Casimir bounds for Cr₄Cu₃ as a strip of 5 edge-sharing triangles

Sites 1, 3, 5, 7 are Cr³⁺ (s = 3/2); sites 2, 4, 6 are Cu²⁺ (s = 1/2). H = Σ J Sᵢ·Sⱼ over 11 bonds (model values, cm⁻¹):
J = 60 on 2–4, 4–6
J = 10 on 1–2, 1–3, 2–3, 3–5, 5–6, 5–7, 6–7
J = −10 on 3–4, 4–5
Bound E₀, the lowest of its 2048 energies, by splitting H into solvable pieces.

Bounds are rounded outwards (lower ones down, upper ones up). Gaps, the slack and its shares come from the printed numbers.

If H is a sum of pieces, E₀ is at least the sum of their lowest eigenvalues. S(A) sums the spins on the sites A, so S(A)² = Σ s(s+1) + 2Σ Sᵢ·Sⱼ. Two such spins of sizes a and b, coupled to c (written a ⊗ b → c), have S(A)·S(B) = [c(c+1) − a(a+1) − b(b+1)]/2. Images are under (1 7)(2 6)(3 5).

Minimizing each bond, E₀ ≥ −4×10×(1/2)×(3/2 + 1) − 3×10×(3/2)×(3/2 + 1) − 2×60×(1/2)×(1/2 + 1) − 2×10×(1/2)×(3/2) = −267.5. That would need S₃·S(1,2,5) = −2×3.75 − 1.25 = −8.75, below its minimum −6.75.

A star is a site with some of its neighbours. A linear program shares the couplings among stars:
  5 S₂·S(1,3,4) ≥ −5×(1/2)×(7/2 + 1) = −11.25; likewise S₆·S(4,5,7)
  5 S₃·S(1,2,5) ≥ −5×(3/2)×(7/2 + 1) = −33.75; likewise S₅·S(3,6,7)
  5 S₁·S(2,3) ≥ −5×(3/2)×(2 + 1) = −22.5; likewise S₇·S(5,6)
  55 S₄·S(2,6) ≥ −55×(1/2)×(1 + 1) = −55
  −10 S₃·S₄ ≥ −10×(3/2)×(1/2) = −7.5; likewise S₄·S₅
Pairs in several pieces get their full J: 2×5 = 10 on 1–2, 1–3, 2–3, 3–5; 55 + 5 = 60 on 2–4 (and pairs equivalent by symmetry). So E₀ ≥ −2×11.25 − 2×33.75 − 2×22.5 − 55 − 2×7.5 = −205. No weights do better: ⟨Sᵢ·Sⱼ⟩ = −0.875 on 1–2, 2–3, 5–6, 6–7; −3.625 on 1–3, 5–7; −0.5 on 2–4, 4–6; 0.75 on 3–4, 4–5; −2.25 on 3–5 obeys all such inequalities at this energy. But it makes S(1,2,3)² = 8.25 + 2×(−2×0.875 − 3.625) = −2.5, below its minimum 0.75.

Adding triangles:
  5 S(1,2,3)² ≥ 5×(1/2)×(3/2) = 3.75; likewise S(5,6,7)²
  60 S₄·S(2,6) ≥ −60×(1/2)×(1 + 1) = −60
  −10 S₃·S₄ ≥ −10×(3/2)×(1/2) = −7.5; likewise S₄·S₅
  10 S₃·S₅ ≥ −10×(3/2)×(3/2 + 1) = −37.5
Subtract the squares' s(s+1) terms, 20×3.75 + 10×0.75 = 82.5. So E₀ ≥ 2×3.75 − 60 − 2×7.5 − 37.5 − 82.5 = −187.5. Bicliques such as S(1,4)·S(2,3) gain nothing.

S(A)², S(B)² and S(A)·S(B) commute, so mixed pieces are solvable too, bonded or not:
  2.4 S₂·S(1,3,4) + 0.4 S(1,3,4)² is least at 1/2 ⊗ 3/2 → 1: 2.4×(−1.25) + 0.4×3.75 = −1.5 [2 images]
  4.2 S₃·S(1,2,5) + S(1,2,5)² is least at 3/2 ⊗ 5/2 → 1: 4.2×(−5.25) + 8.75 = −13.3 [2 images]
  −2 S₃·S(4,6,7) + S(4,6,7)² is least at 3/2 ⊗ 3/2 → 3: −2×2.25 + 3.75 = −0.75 [2 images]
  3.6 S₁·S(2,3) + 1.7 S(2,3)² is least at 3/2 ⊗ 2 → 1/2: 3.6×(−4.5) + 1.7×6 = −6 [2 images]
  27.8 S(2,4,6)² ≥ 27.8×(1/2)×(3/2) = 20.85
  −2.8 S₄·S(1,3) + 0.7 S(1,3)² is least at 1/2 ⊗ 1 → 3/2: −2.8×0.5 + 0.7×2 = 0 [2 images]
  −6 S₄·S(3,5) + 0.8 S(3,5)² is least at 1/2 ⊗ 1 → 3/2: −6×0.5 + 0.8×2 = −1.4
  −55.6 S₂·S₆ ≥ −55.6×(1/2)×(1/2) = −13.9
Pairs in several pieces get their full J: 3.6 + 2.4 + 2×2 = 10 on 1–2; 4.2 + 3.6 + 1.4 + 0.8 = 10 on 1–3; 2 + 0.8 − 2.8 = 0 on 1–4; 2 − 2 = 0 on 1–5, 2–5; 4.2 + 3.4 + 2.4 = 10 on 2–3; 55.6 + 2.4 + 2 = 60 on 2–4; 55.6 − 55.6 = 0 on 2–6; 0.8 − 2 − 2.8 − 6 = −10 on 3–4; 2×4.2 + 1.6 = 10 on 3–5 (and pairs equivalent by symmetry). Subtract the squares' s(s+1) terms, 93.6×0.75 + 15.4×3.75 = 127.95. So E₀ ≥ −2×1.5 − 2×13.3 − 2×0.75 − 2×6 + 20.85 − 1.4 − 13.9 − 127.95 = −165.5.

Any state's mean energy bounds E₀ from above. A collinear state with 3, 4, 7 down frustrates 1–2, 4–5, 5–6 and gives −3×22.5 − 2×15 − 3×7.5 + 3×7.5 = −97.5. In a coupled state Sᵢ acts as gᵢS(A) (projection theorem), with g = 1 at first. Joining A to B adds the energy K times the product S(A)·S(B), where K = Σ J gᵢgⱼ over the bonds between them:
  Align S(1,5) to 3: g = 1/2.
  Align S(2,6) to 1: g = 1/2.
  Align S(3,7) to 3: g = 1/2.
  S(2,6) with S₄, 1 ⊗ 1/2 → 1/2: product (0.75 − 2 − 0.75)/2 = −1, K = 2×60×(1/2) = 60, energy −60; g scales by (2 − 1)/0.75 = 4/3 and −1/3.
  S(1,5) with S(3,7), 3 ⊗ 3 → 1: product (2 − 12 − 12)/2 = −11, K = 3×10×(1/2)×(1/2) = 7.5, energy −82.5; g scales by 1/2 and 1/2.
  S(1,3,5,7) with S(2,4,6), 1 ⊗ 1/2 → 1/2: product (0.75 − 2 − 0.75)/2 = −1, K = 4×10×(1/4)×(2/3) − 2×10×(−1/3)×(1/4) = 25/3, energy −25/3.
So E₀ ≤ −60 − 82.5 − 25/3 = −905/6, with S = 1/2.

method | certified E₀ | relative gap to −154.77
11 bonds | ≥ −267.50 | 73%
+ 43 stars | ≥ −205.00 | 32%
+ 5 triangles | ≥ −187.50 | 21%
+ 4 bicliques | ≥ −187.50 | 21%
13 pieces as above | ≥ −165.50 | 6.9%
best mixed pieces found (<0.1 s) | ≥ −164.75 | 6.4%
SDP, ⟨O†O⟩ ≥ 0 for O linear in the spins (12 moments, <0.1 s) | ≥ −213.76 | 38%
SDP, O quadratic (103 moments, <0.1 s) | ≥ −156.43 | 1.1%
collinear | ≤ −97.50 | 37%
coupled | ≤ −150.83 | 2.5%
diagonalization (blocks ≤ 78, <0.1 s) | −154.78 to −154.77 | 0

Uncertified ⟨Sᵢ·Sⱼ⟩, averaged over images, in the ground state (coupled state in brackets): −0.33 (−0.17) on 1–2, −3.01 (−2.75) on 1–3, −0.06 (−0.17) on 2–3, −0.49 (−0.50) on 2–4, 0.06 (0.08) on 3–4, −2.64 (−2.75) on 3–5. The last split's slack, −154.77 + 165.5 = 10.73, divides among its pieces by how far their means in that state (from unrounded correlations) exceed their minima:
piece | mean | minimum | share with images
3.6 S₁·S(2,3) + 1.7 S(2,3)² | −4.57 | −6 | 27%
−6 S₄·S(3,5) + 0.8 S(3,5)² | 1.1 | −1.4 | 23%
4.2 S₃·S(1,2,5) + S(1,2,5)² | −12.47 | −13.3 | 15%
−2 S₃·S(4,6,7) + S(4,6,7)² | −0.19 | −0.75 | 10%
−2.8 S₄·S(1,3) + 0.7 S(1,3)² | 0.55 | 0 | 10%
2.4 S₂·S(1,3,4) + 0.4 S(1,3,4)² | −1.09 | −1.5 | 8%
27.8 S(2,4,6)² | 21.18 | 20.85 | 3%
−55.6 S₂·S₆ | −13.58 | −13.9 | 3%
Rounding makes the shares total 99%.

Diagonalization finds S = 1/2 for the ground state. It puts other total spins, led by 3/2, above −147.52, so at least 7.25 cm⁻¹ higher.